The ground-state spin of Fe₈ as a sulfide-bridged singly bridged double cubane

All 8 sites are Fe²⁺ (s = 2). H = Σ J Sᵢ·Sⱼ over 13 bonds (model values, cm⁻¹):
J = 100 on 4–5
J = 50 on 1–2, 1–3, 1–4, 2–3, 2–4, 3–4, 5–6, 5–7, 5–8, 6–7, 6–8, 7–8
Without diagonalizing, which total spin from 0 to 16 has the least energy E(S)? M is the total Sᶻ.

Bounds are rounded outwards (lower ones down, upper ones up) unless marked “about”. Differences and the percentage come from the printed bounds.

Lieb–Mattis fails on the loop 1–2–3–1, with its 3 antiferromagnetic bonds. A best collinear state turns 2, 3, 5, 6 down and frustrates 1–4, 2–3, 5–6, 7–8, for an energy −2800 + 2×800 = −1200 and |M| = 0.

S(A) sums the spins on the sites A, and a ⊗ b → c gives the sizes of two spins and of their sum. In a coupled state Sᵢ acts as gᵢS(A) (projection theorem), with g = 1 at first. Joining A to B adds the energy K times the product S(A)·S(B), where K = Σ J gᵢgⱼ over the bonds between them:
  Align S(1,5) to 4: g = 1/2.
  Align S(4,6) to 4: g = 1/2.
  S₂ with S₃, 2 ⊗ 2 → 0: product (0 − 6 − 6)/2 = −6, K = 50, energy −300.
  S₇ with S₈, 2 ⊗ 2 → 0: product (0 − 6 − 6)/2 = −6, K = 50, energy −300.
  S(1,5) with S(4,6), 4 ⊗ 4 → 0: product (0 − 20 − 20)/2 = −20, K = 2×50×(1/2)×(1/2) + 100×(1/2)×(1/2) = 50, energy −1000.
So min E ≤ −2×300 − 1000 = −1600, with S = 0. DMRG finds nothing lower, which leaves E(0) ≤ −1600. Any sector with a lower bound above that is out.

Split H − 100M into solvable pieces, whose minima add up to a lower bound. M′ is a piece's own M:
  100 S₄·S₅ is least at 2 ⊗ 2 → 0: 100×(−6) = −600
  25 S(1,2,3,4)² − 100M′ is least at spin 1: 25×2 − 100×1 = −50; likewise S(5,6,7,8)²
The pieces' fields total 100 on every site. Subtract the squares' s(s+1) terms, 1200. The sum is −600 − 2×50 − 1200 = −1900, so at M = S, E(S) ≥ −1900 + 100S. That reaches −1600 at S = 3, and excludes S ≥ 4.

A moment bound minimizes ⟨H⟩ requiring only ⟨O†O⟩ ≥ 0 for spin polynomials O of a given degree (at degree 3, scalars and vectors on connected sites), and that S² acts as S(S+1) in the moments used. Optimality adds two facts about a sector's lowest state: ⟨[H, Sᵢ·Sⱼ×Sₖ]⟩ = 0, and ⟨[O, [H, O]]⟩ ≥ 0 for O = Σ c Sᵢ·Sⱼ. Certified bounds on E(S) (costs are for S = 0), with a dash where one wasn't run:
S | multiplets | degree 1 (5 moments, <0.1 s) ≥ | degree 2 (37, <0.1 s) ≥ | + optimality (37, <0.1 s) ≥ | + degree 3 (111, 0.3 s) ≥ | trial ≤
0 | 1085 | −1800.1 | −1612.6 | −1612.6 | −1612.6 | −1600.0
1 | 3080 | −1775.1 | −1587.6 | −1587.5 | −1586.3 | −1585.7
2 | 4600 | −1725.1 | −1537.8 | – | – | –
3 | 5460 | −1650.1 | −1461.6 | – | – | –
The spins not listed are already excluded.

Degree 1 removes none; degree 2 removes S = 1, 2 and 3. E(0) is enclosed to 12.6 cm⁻¹ (0.79% of 1600). So the ground state has S = 0, as the collinear state suggests. The lowest level of another spin lies between −1586.3 + 1600 = 13.7 and −1585.7 + 1612.6 = 26.9 cm⁻¹ higher. In H − hM, no higher spin crosses before h = 13.7 cm⁻¹, about 15 T at g = 2 (0.9337 cm⁻¹ per tesla).

Uncertified, symmetrized ⟨Sᵢ·Sⱼ⟩ at S = 0 in the last relaxation (DMRG state in brackets), for one bond of each symmetry class: −2.38 (−2.20) on 1–2, −1.29 (−1.43) on 1–4, −5.14 (−5.10) on 4–5.